The equation of state of the attractive Hubbard model on a chain with four-rings and four sites per cell

Spin-½ electrons move on an infinite one-dimensional lattice with sites A, B, C and D in each cell. Each cell's bonds, with the far end's cell offset in brackets, are of four types:
  α: A–B
  β: B–D
  γ: C–D
  δ: A–B(1), B–A(1)
Coordination numbers are 3 for A, 4 for B, 1 for C, and 2 for D.

  H = −Σ_bonds t T_ij + Σ_sites U d_i,

with T_ij = Σ_σ (c†_iσ c_jσ + h.c.), n_i = n_i↑ + n_i↓ and d_i = n_i↑ n_i↓. Here t = 1 and U = −2. Let e(n) be the ground-state energy per site at n electrons per site. What do bounds on it prove about the chemical potential, the charge gap at n = 1 and phase separation?

Bounds are rounded outwards (lower ones down, upper ones up), and the lines' intercepts down; a tiny safety margin can shift even round values. Percentages come from the printed numbers.

Lower bounds come from Anderson's argument. In a symmetry-averaged state equivalent terms have equal means, so one cell of H − μ Σ n_i has the same mean as any cluster operator h with the same total coefficient for each type of term. That mean is at least the lowest level of h over all particle numbers, or the sum of these if several clusters share h. The coefficients are optimized on the sites A0 B0 C0 D0 (I) and A0 B0 A1 B1 (II), and then on A0 B0 A1 B1 C1 D1 A2 B2, there with T_ij and S_i·S_j allowed on further pairs (S_i the spin at i), in 6 s a point. Sites are named by position, so B1 is site B of cell 1. Upper bounds are from matrix-product states of bond dimension up to 56. The gap between the two is given relative to the energy that the upper bound gains over uncorrelated sites, filled at random so as to minimize just the on-site terms.

At n = 1, with sites numbered from 1 as listed, the coefficients on four sites, at μ = −1, round to
  h on I = −T_24 − T_34 + 0.2 d_2 − 2 d_3 − 2 d_4 − 0.1 n_2 + n_3 + n_4.
  h on II = −(T_12 + T_34)/2 − 2(T_14 + T_23)/2 − 2(d_1 + d_3)/2 − 2.2(d_2 + d_4)/2 + (n_1 + n_3)/2 + 1.1(n_2 + n_4)/2.
With 0, 1, 2, … electrons the lowest levels are about 0.00, −0.86, −2.134, −2.134, −2.134, −2.134, −2.134, −0.86, 0.00 on I; 0.00, −0.98, −2.28, −2.51, −3.096, −2.51, −2.28, −0.98, 0.00 on II. The proved minima give e ≥ [−2.1345 − 3.0958 − 1 × 4]/4 ≥ −2.308.

The table's other lower bounds, including all those on 8 sites, come from separate certificates that are not shown. Unless stated otherwise, what follows uses the better lower bound in each row. Each certificate holds at every density, as a line of slope μ below e(n).
n | lower bound, 4 sites | lower bound, 8 sites | upper bound | uncorrelated sites | gap | the better bound's line
1/8 | −0.436 | −0.423 | −0.393 | −0.125 | 11% | −0.001 − 3.383n
1/4 | −0.871 | −0.756 | −0.702 | −0.250 | 12% | −0.228 − 2.112n
1/2 | −1.493 | −1.266 | −1.203 | −0.500 | 9.0% | −0.4 − 1.733n
5/8 | −1.777 | −1.468 | −1.392 | −0.625 | 9.9% | −0.497 − 1.554n
3/4 | −2.030 | −1.659 | −1.580 | −0.750 | 9.5% | −0.533 − 1.502n
1 | −2.308 | −2.013 | −1.889 | −1.000 | 14% | −1.013 − n
5/4 | −2.530 | −2.159 | −2.080 | −1.250 | 9.5% | −1.537 − 0.498n
Exactly, e(0) = 0 and e(2) = −2.

Since e is convex, its slopes on either side of n lie between those of any chords to a lower and a higher density. The best chords give:
  n = 1/8: μ ≥ (−0.423 − 0)/0.125 ≥ −3.39 and μ ≤ (−0.702 + 0.423)/0.125 ≤ −2.23
  n = 1/4: μ ≥ (−0.756 + 0.393)/0.125 ≥ −2.91 and μ ≤ (−1.203 + 0.756)/0.25 ≤ −1.78
  n = 1/2: μ ≥ (−1.266 + 0.702)/0.25 ≥ −2.26 and μ ≤ (−1.580 + 1.266)/0.25 ≤ −1.25
  n = 5/8: μ ≥ (−1.468 + 0.702)/0.375 ≥ −2.05 and μ ≤ (−1.889 + 1.468)/0.375 ≤ −1.12
  n = 3/4: μ ≥ (−1.659 + 1.203)/0.25 ≥ −1.83 and μ ≤ (−1.889 + 1.659)/0.25 ≤ −0.92
  n = 1: μ ≥ (−2.013 + 1.203)/0.5 ≥ −1.62 and μ ≤ (−2.080 + 2.013)/0.25 ≤ −0.26
  n = 5/4: μ ≥ (−2.159 + 1.889)/0.25 ≥ −1.08 and μ ≤ (−2 + 2.159)/0.75 ≤ 0.22
The charge gap at n = 1, the jump of the slope, is at most −0.26 + 1.62 = 1.36. Chords cannot show that it is positive.

If two densities coexist, e is linear between them. That rules out these pairs, and any that enclose them:
  0 and 1/4: mixed with weights 1/2 and 1/2, they have energy at least −0.378, but e(1/8) ≤ −0.393;
  1/8 and 5/8: mixed with weights 3/4 and 1/4, they have energy at least −0.685, but e(1/4) ≤ −0.702;
  1/4 and 1: mixed with weights 2/3 and 1/3, they have energy at least −1.175, but e(1/2) ≤ −1.203;
  5/8 and 5/4: mixed with weights 2/5 and 3/5, they have energy at least −1.883, but e(1) ≤ −1.889;
  1 and 2: mixed with weights 3/4 and 1/4, they have energy at least −2.010, but e(5/4) ≤ −2.080.

At a given μ the density minimizes e − μn. A line a + sn and a trial value Φ of e − μn then require a + (s − μ)n ≤ Φ.
  At μ = −2.8 the state with n = 1/8 reaches −0.043, so n ≥ (−0.043 + 0.001)/(−3.383 + 2.8) ≥ 0.07 and n ≤ (−0.043 + 0.228)/(−2.112 + 2.8) ≤ 0.27.
  At μ = −2.2 the state with n = 1/4 reaches −0.152, so n ≥ (−0.152 + 0.001)/(−3.383 + 2.2) ≥ 0.12 and n ≤ (−0.152 + 0.400)/(−1.733 + 2.2) ≤ 0.54.
  At μ = −1.7 the state with n = 1/2 reaches −0.353, so n ≥ (−0.353 + 0.228)/(−2.112 + 1.7) ≥ 0.30 and n ≤ (−0.353 + 0.533)/(−1.502 + 1.7) ≤ 0.91.
  At μ = −1.1 the state with n = 1 reaches −0.789, so n ≥ (−0.789 + 0.497)/(−1.554 + 1.1) ≥ 0.64 and n ≤ (−0.789 + 1.537)/(−0.498 + 1.1) ≤ 1.25.